Blume–Capel model on the trillium lattice, with J₁, J₂, J₃, h and D

The infinite trillium lattice has sites (2,1,−1), (0,0,0), (−1,2,1), (1,−1,2), repeated with periods (4,0,0), (0,4,0) and (0,0,4), with metric R² = x² + y² + z². Each site has a spin S = 0 or ±1, and H = Σ J SᵢSⱼ + Σ D Sᵢ² − Σ h Sᵢ, counting each pair once, with couplings labelled by symmetry class.

class | R² | example | pairs per site
1 | 6 | (2,1,−1) to (0,0,0) | 3
2 | 14 | (0,0,0) to (3,2,1) | 6
3 | 16 | (0,0,0) to (4,0,0) | 3

Bound the ground-state energy per site, E₀, for (J₁, J₂, J₃, h, D) = (5, 1, 2, 34, −2), (8, 2, 1, 64, 10), (4, 2, 1, 25, −1) and (2, 2, 1, 12, 7).

With spatial averages M = ⟨S⟩, Q = ⟨S²⟩ and C = ⟨SᵢSⱼ⟩, the energy per site is E = 3J₁C₁ + 6J₂C₂ + 3J₃C₃ − hM + DQ. An inequality that holds in every state of a small cluster can be averaged over all the cluster's symmetry images. That makes it a linear constraint on these moments in any configuration, periodic or not. Below, a, b, c, … are the values on a cluster's sites, in order, and brackets give the classes of their pairs. Each step adds a constraint that the last optimum violates, and minimizes E again. The steps were picked from a wider search, with the final certificate known.

For (5, 1, 2, 34, −2), E = −34M − 2Q + 15C₁ + 6C₂ + 6C₃. Term by term, E ≥ −63 at the moments (M, Q, C₁, C₂, C₃) = (1, 1, −1, −1, −1).
On the pair a (2,1,−1), b (0,0,0) [in class 1], the integer N = a+b has ⟨N⟩ = 2M and ⟨N²⟩ = 2Q + 2C₁, so (N−1)(N−2) ≥ 0 gives L₁ = 1 − 3M + Q + C₁ ≥ 0. It was −2 at the last optimum; now linear programming gives E ≥ −121/3 at (1/3, 1, −1, −1, −1).
On (0,0,0), (4,0,0) [in class 3], (a+b)(a+b−1) ≥ 0 gives L₂ = −M + Q + C₃ ≥ 0. It was −1/3; now E ≥ −115/3 at (1/3, 1, −1, −1, −2/3).
On the sites of L₁, (a+b)(a+b−1) ≥ 0 gives L₃ = −M + Q + C₁ ≥ 0. It was −1/3; now E ≥ −71/2 at (1/2, 1, −1/2, −1, −1/2).
On (0,0,0), (3,2,1) [in class 2], (a+b)(a+b−1) ≥ 0 gives L₄ = −M + Q + C₂ ≥ 0. It was −1/2; now E ≥ −65/2 at (1/2, 1, −1/2, −1/2, −1/2).
On the sites of L₁, −a − b + ab ≥ −1 in all 3² states, so L₅ = 1 − 2M + C₁ ≥ 0. It was −1/2; now E ≥ −29 at (0, 1, −1, −1, −1).
On the 5-site cluster a (2,1,−1), b (0,0,0), c (4,0,0), d (3,2,1), e (2,1,3), add these lines, whose means follow the arrows:
  −2(a + b + c + d + e) → −10M
  ab + ac + ad + cd + de → 5C₁
  bd + be + ce → 3C₂
  ae + bc → 2C₃
Over 3⁵ states the least sum is −4, so L₆ = 4 − 10M + 5C₁ + 3C₂ + 2C₃ ≥ 0. It was −6; now E ≥ −19 at (1, 1, 1, 1/3, 0).
On the sites of L₂, −a − b + ab ≥ −1 in all 3² states, so L₇ = 1 − 2M + C₃ ≥ 0. It was −1; now E ≥ −17 at (6/7, 1, 5/7, −1/7, 5/7).
The certificate is E + 17 = 5L₅ + 2L₆ + 2L₇ + 2(1 − Q), in which no term is negative. From above, a search of periodic cells suggests S = −1 where 2x + 2y + z ≡ 0, 1, 11 mod 12; otherwise S = +1 (12-site cell). Per cell SᵢSⱼ sums to 0 over 36, 24 over 72 and 0 over 36 pairs, and the moments are (1/2, 1, 0, 1/3, 0), so E₀ = −17.
Relative to the ordering energy (a uniformly random configuration’s energy minus this one’s), −4/3 + 17 = 47/3, the gap went 294%, 149%, 136%, 118%, 99%, 77%, 13%, 0, and dropping one constraint reopens it to 14% (L₅), 77% (L₆) or 13% (L₇). The simpler choice of S = −1 where x + y − z ≡ 2 mod 8; otherwise S = +1 (8-site cell) has moments (3/4, 1, 1/2, 1/2, 1/2), so the certificate's nonzero term is L₆ = 3/2, and it lies 2·(3/2) = 3 above the lower bound.

For (8, 2, 1, 64, 10), E = −64M + 10Q + 24C₁ + 12C₂ + 3C₃. With L₁ to L₇, E ≥ −191/7 at (6/7, 1, 5/7, −1/7, 5/7).
On the sites of L₄, (a+b−1)(a+b−2) ≥ 0 gives L₈ = 1 − 3M + Q + C₂ ≥ 0. It was −5/7; now E ≥ −51/2 at (1/2, 1/2, 0, 0, 1/2).
On (−2,1,−1), (0,0,0), (−1,2,1) [all pairs in class 1], (a+b+c−1)(a+b+c−2) ≥ 0 gives L₉ = 2 − 9M + 3Q + 6C₁ ≥ 0. It was −1; now E ≥ −74/3 at (1/2, 5/6, 0, −1/3, 1).
On a (2,1,−1), b (0,0,0), c (4,0,0), d (3,2,1), e (1,−1,2), f (2,1,3) [ab, ac, ad, be, cd, df, ef in class 1; ae, bd, bf, ce, cf, de in 2; af, bc in 3], N = a+b+c+2d+e+f has ⟨N⟩ = 7M and ⟨N²⟩ = 9Q + 20C₁ + 16C₂ + 4C₃, so (N−4)(N−5) ≥ 0 gives L₁₀ = 20 − 63M + 9Q + 20C₁ + 16C₂ + 4C₃ ≥ 0. It was −16/3; now E ≥ −21 at (2/3, 2/3, 1/3, 1/3, 1).
The certificate is E + 21 = L₁ + (7/2)L₅ + (3/4)L₉ + (3/4)L₁₀. Take S = 0 where z ≡ 0 mod 3; otherwise S = +1 (12-site cell). Per cell SᵢSⱼ sums to 12 over 36, 32 over 72 and 20 over 36 pairs, and the moments are (2/3, 2/3, 1/3, 4/9, 5/9), so E₀ = −21.
Relative to the ordering energy, 20/3 + 21 = 83/3, the gap went 23%, 16%, 13%, 0, and dropping one constraint reopens it to 0.48% (L₁), 2.8% (L₅), 2.7% (L₉) or 13% (L₁₀). The simpler choice of S = 0 where x ≡ 0 mod 4; otherwise S = +1 (4-site cell) has moments (3/4, 3/4, 1/2, 1/2, 3/4), so the certificate's nonzero terms are L₉ = 1/2 and L₁₀ = 1/2, and it lies (3/4)·(1/2) + (3/4)·(1/2) = 3/4 above the lower bound.

For (4, 2, 1, 25, −1), E = −25M − Q + 12C₁ + 12C₂ + 3C₃. With L₁ to L₁₀, E ≥ −86/5 at (0, 1, −3/5, −1, 1).
On a (2,1,−1), b (0,0,0), c (4,0,0), d (3,−2,1), e (1,−1,2), f (2,1,3), add:
  −3(a + b + c + f) − 5(d + e) → −22M
  3de + 2(be + cd + ef) + ab + ac → 11C₁
  2(ad + ae + bd + ce + df) + bf + cf → 12C₂
  af + bc → 2C₃
Over 3⁶ states the least sum is −9, so L₁₁ = 9 − 22M + 11C₁ + 12C₂ + 2C₃ ≥ 0. It was −38/5; now E ≥ −8369/741 at (407/741, 1, 63/247, 5/741, 73/741).
On a (2,1,−1), b (0,0,0), c (4,0,0), d (3,−2,1), e (3,2,1), f (1,−1,2), g (2,1,3) [ab, ac, ae, bf, cd, ce, df, eg, fg in 1; ad, af, bd, be, bg, cf, cg, dg, ef in 2; ag, bc, de in 3], N = a+b+c+d+e+2f+g has ⟨N⟩ = 8M and ⟨N²⟩ = 10Q + 24C₁ + 24C₂ + 6C₃, so (N−3)(N−4) ≥ 0 gives L₁₂ = 6 − 28M + 5Q + 12C₁ + 12C₂ + 3C₃ ≥ 0. It was −698/741; now E ≥ −56/5 at (4/15, 1, 1/15, −11/45, −7/15).
On the sites of L₁₂, N = a+b+c+d+e+f+g has ⟨N⟩ = 7M and ⟨N²⟩ = 7Q + 18C₁ + 18C₂ + 6C₃, so (N−2)(N−3) ≥ 0 gives L₁₃ = 6 − 35M + 7Q + 18C₁ + 18C₂ + 6C₃ ≥ 0. It was −7/3; now E ≥ −141/13 at (5/13, 1, −3/13, 1/13, 7/13).
On a (2,1,−1), b (0,0,0), c (4,0,0), d (3,2,1), e (1,−1,2), f (2,1,3), add:
  −3(a + b + c + f) − 5(d + e) → −22M
  2(ad + be + cd + df + ef) + ab + ac → 12C₁
  3de + 2(ae + bd + ce) + bf + cf → 11C₂
  af + bc → 2C₃
Over 3⁶ states the least sum is −9, so L₁₄ = 9 − 22M + 12C₁ + 11C₂ + 2C₃ ≥ 0. It was −4/13; now E ≥ −1155/107 at (43/107, 1, −5/107, −5/107, 49/107).
The certificate is E + 1155/107 = (18/107)L₁₁ + (41/107)L₁₂ + (21/107)L₁₃ + (18/107)L₁₄ + (459/107)(1 − Q). Take S = −1 where x ≡ 3 mod 4; otherwise S = +1 (4-site cell). Per cell SᵢSⱼ sums to 0 over 12, 0 over 24 and 12 over 12 pairs, and the moments are (1/2, 1, 0, 0, 1), so −1155/107 ≤ E₀ ≤ −21/2. The gap, (21/107)·(3/2) = 63/214, comes from L₁₃ = 3/2. The search did not close it.
Relative to the ordering energy, −2/3 + 21/2 = 59/6, the gap went 68%, 8.1%, 7.1%, 3.5%, 3.0%, and dropping one constraint widens it to 4.7% (L₁₁), 5.6% (L₁₂), 7.1% (L₁₃) or 3.5% (L₁₄).

For (2, 2, 1, 12, 7), E = −12M + 7Q + 6C₁ + 12C₂ + 3C₃. With L₁ to L₁₄, E ≥ −26/3 at (−1, 0, −17/18, −1, −1).
On (1,3,−2), (0,0,0), (3,2,1) [all pairs in class 2], (a+b+c)(a+b+c−1) ≥ 0 gives L₁₅ = −M + Q + 2C₂ ≥ 0. It was −1; now E ≥ −31/7 at (−5/7, 2/7, −1, −1/2, −1).
On the sites of L₁₂, N = a+b+c+d+e+f+g has ⟨N⟩ = 7M and ⟨N²⟩ = 7Q + 18C₁ + 18C₂ + 6C₃, so (N−1)(N−2) ≥ 0 gives L₁₆ = 2 − 21M + 7Q + 18C₁ + 18C₂ + 6C₃ ≥ 0. It was −14; now E ≥ −16/21 at (2/7, 2/7, 1/9, 0, 0).
On the tetrahedron a (2,1,−1), b (0,0,0), c (−1,2,1), d (1,−1,2) [ab, bc, bd in 1; ac, ad, cd in 2], N = a−b+c+d has ⟨N⟩ = 2M and ⟨N²⟩ = 4Q − 6C₁ + 6C₂, so N(N−1) ≥ 0 gives L₁₇ = −M + 2Q − 3C₁ + 3C₂ ≥ 0. It was −1/21; now E ≥ −3/4 at (1/4, 1/4, 1/12, 0, 0).
The certificate is E + 3/4 = (3/4)L₂ + (7/4)L₄ + (11/8)L₁₅ + (3/8)L₁₆ + (1/4)L₁₇. Take S = +1 where 2x + 2y + z ≡ 0, 5, 7 mod 12; otherwise S = 0 (12-site cell). Per cell SᵢSⱼ sums to 3 over 36, 0 over 72 and 0 over 36 pairs, which matches the optimum, so E₀ = −3/4.
Relative to the ordering energy, 14/3 + 3/4 = 65/12, the gap went 146%, 68%, 0.22%, 0, and dropping one constraint reopens it to 5.7% (L₂), 1.2% (L₄), 3.4% (L₁₅), 68% (L₁₆) or 0.22% (L₁₇). As C₂ = −L₄ + L₁₅, any configuration within ε of E₀ has −(4/7)ε ≤ C₂ ≤ (8/11)ε.

The searches whose results were kept took 0.7 s.